How much charge puts OLi¹⁰⁺'s 1sσ level at −50?

An electron in ℝ³ has H = −½Δ − λ(8/r_A + 3/r_B) in atomic units, with A and B fixed 0.15 apart. 1sσ is the lowest level with axial angular momentum 0. We enclose the coupling λ at which its energy is −50.

Bounds are rounded outwards (lower ones down, upper ones up), and the denominator ⟨P·WP⟩ is rounded down. Gaps come from the printed bounds.

Put ξ = (r_A+r_B)/0.15, η = (r_B−r_A)/0.15 and ψ = e^(−0.75ξ)P(ξ,η). Times 2r_Ar_B, the equation becomes LP = λWP, with W = 1.65ξ + 0.75η ≥ 0.9 and
LP = −(ξ²−1)(P_ξξ − 1.5P_ξ) − 2ξ(P_ξ − 0.75P) − (1−η²)(P_ηη − 0.5625P) + 2ηP_η.
L is symmetric for the weight e^(−1.5ξ), under which ξ and η are independent, with ⟨ξ⟩ = 5/3, ⟨ξ²⟩ = 29/9, ⟨ξ³⟩ = 67/9, ⟨ξ⁴⟩ = 563/27, ⟨η²⟩ = 1/3, ⟨η⁴⟩ = 1/5, ⟨η⁶⟩ = 1/7 and ⟨η⁸⟩ = 1/9.

λ is the lowest eigenvalue of this problem, and Temple's bound needs a floor ρ under the second. The values of 1/λ are the eigenvalues of the attraction relative to −½Δ + 50. For one charge Z they are (1/10)Z times 1 (once), 1/2, 1/3, …, from hydrogen's levels at m = 0. By Weyl's inequality, the sum's second is at most A's second plus B's first. So 1/λ₂ ≤ (4/5)(1/2) + (3/10)(1), and ρ = 10/7 will do. Adding the two top ones already gives λ ≥ 10/11.

L acts as
L(1) = 0.5625 + 1.5ξ − 0.5625η²,
L(η) = 2.5625η + 1.5ξη − 0.5625η³,
L(η²) = −2 + 6.5625η² + 1.5ξη² − 0.5625η⁴,
L(ξ) = −1.5 − 1.4375ξ + 3ξ² − 0.5625ξη²,
so P = 27 + ξ + 11η + 4η² has LP = 5.6875 + 39.0625ξ + 28.1875η + 3ξ² + 16.5ξη + 11.0625η² + 5.4375ξη² − 6.1875η³ − 2.25η⁴ and WP = 44.55ξ + 20.25η + 1.65ξ² + 18.9ξη + 8.25η² + 6.6ξη² + 3η³.
Then ⟨P·LP⟩/⟨P·WP⟩ ≈ 2822.934/2806.894, the mean, is between 1.00571 and 1.00572, so λ ≤ 1.00572. The residual f = LP − 1.01WP is
5.6875 − 5.933ξ + 7.735η + 1.3335ξ² − 2.589ξη + 2.73η² − 1.2285ξη² − 9.2175η³ − 2.25η⁴.
Averaged over η, f² is about 41.440 − 81.961ξ + 58.991ξ² − 16.915ξ³ + 1.7782ξ⁴, and its exact coefficients give ⟨f²⟩ ≤ 6.08. The variance is at most ⟨f²/W⟩/⟨P·WP⟩, and W ≥ 0.9 puts that under 6.08/(0.9×2806.894) ≤ 0.00241. Temple's bound, mean − variance/(ρ − mean), is λ ≥ 1.00571 − 0.00241/(10/7 − 1.00572) ≥ 1.0000.

Goerisch's device recovers what W ≥ 0.9 wastes: for any polynomial w, ⟨f²/W⟩ ≤ 2⟨fw⟩ − ⟨Ww²⟩ + ⟨(f−Ww)²⟩/0.9. From 6.76 at w = 0, the best w of degrees (0,1) in ξ and η gives 4.64 (λ ≥ 1.00180), (1,2) gives 3.87 (λ ≥ 1.00244), (1,4) gives 2.70 (λ ≥ 1.00343), (2,6) gives 1.99 (λ ≥ 1.00403) and (4,8) gives 1.77 (λ ≥ 1.00421).

At w = 0, dropping any term but the 27 from 27 + ξ + 11η + 4η² leaves [0.81, 1.05] without 11η, [0.950, 1.009] without 4η² and [0.992, 1.007] without ξ.

Lehmann's method maximizes Temple's bound over all P of given degrees in ξ and η, still with ρ = 10/7. The small w has the same degrees as P, and the large w, which the gap refers to, one more in ξ and two more in η. Each row raises whichever degree turns out to help more.
degrees | λ ≥ (small w) | λ ≥ (large w) | λ ≤ | gap/λ | time
(0,0) | 0.797 | 0.940 | 1.046 | 11% | 1 ms
(0,1) | 0.952 | 0.985 | 1.010 | 2.5% | 2 ms
(0,2) | 0.9958 | 1.0018 | 1.0063 | 0.45% | 3 ms
(1,2) | 1.0027 | 1.0042 | 1.0055 | 0.13% | 7 ms
(1,3) | 1.00436 | 1.00490 | 1.00536 | 0.046% | 10 ms
(2,3) | 1.005103 | 1.005219 | 1.005319 | 0.0099% | 20 ms
(3,3) | 1.005232 | 1.005277 | 1.005315 | 0.0038% | 40 ms
(3,4) | 1.005275 | 1.005294 | 1.005314 | 0.0020% | 60 ms
(4,4) | 1.0053028 | 1.0053077 | 1.0053128 | 0.00051% | 0.1 s

By scaling, charges 8 and 3 at the distance 0.15λ have the energy (−50)/λ². By the virial theorem, distance times energy falls as they part, so OLi¹⁰⁺ at 0.15 has 1sσ above (−50)/1.005307 ≥ −49.74.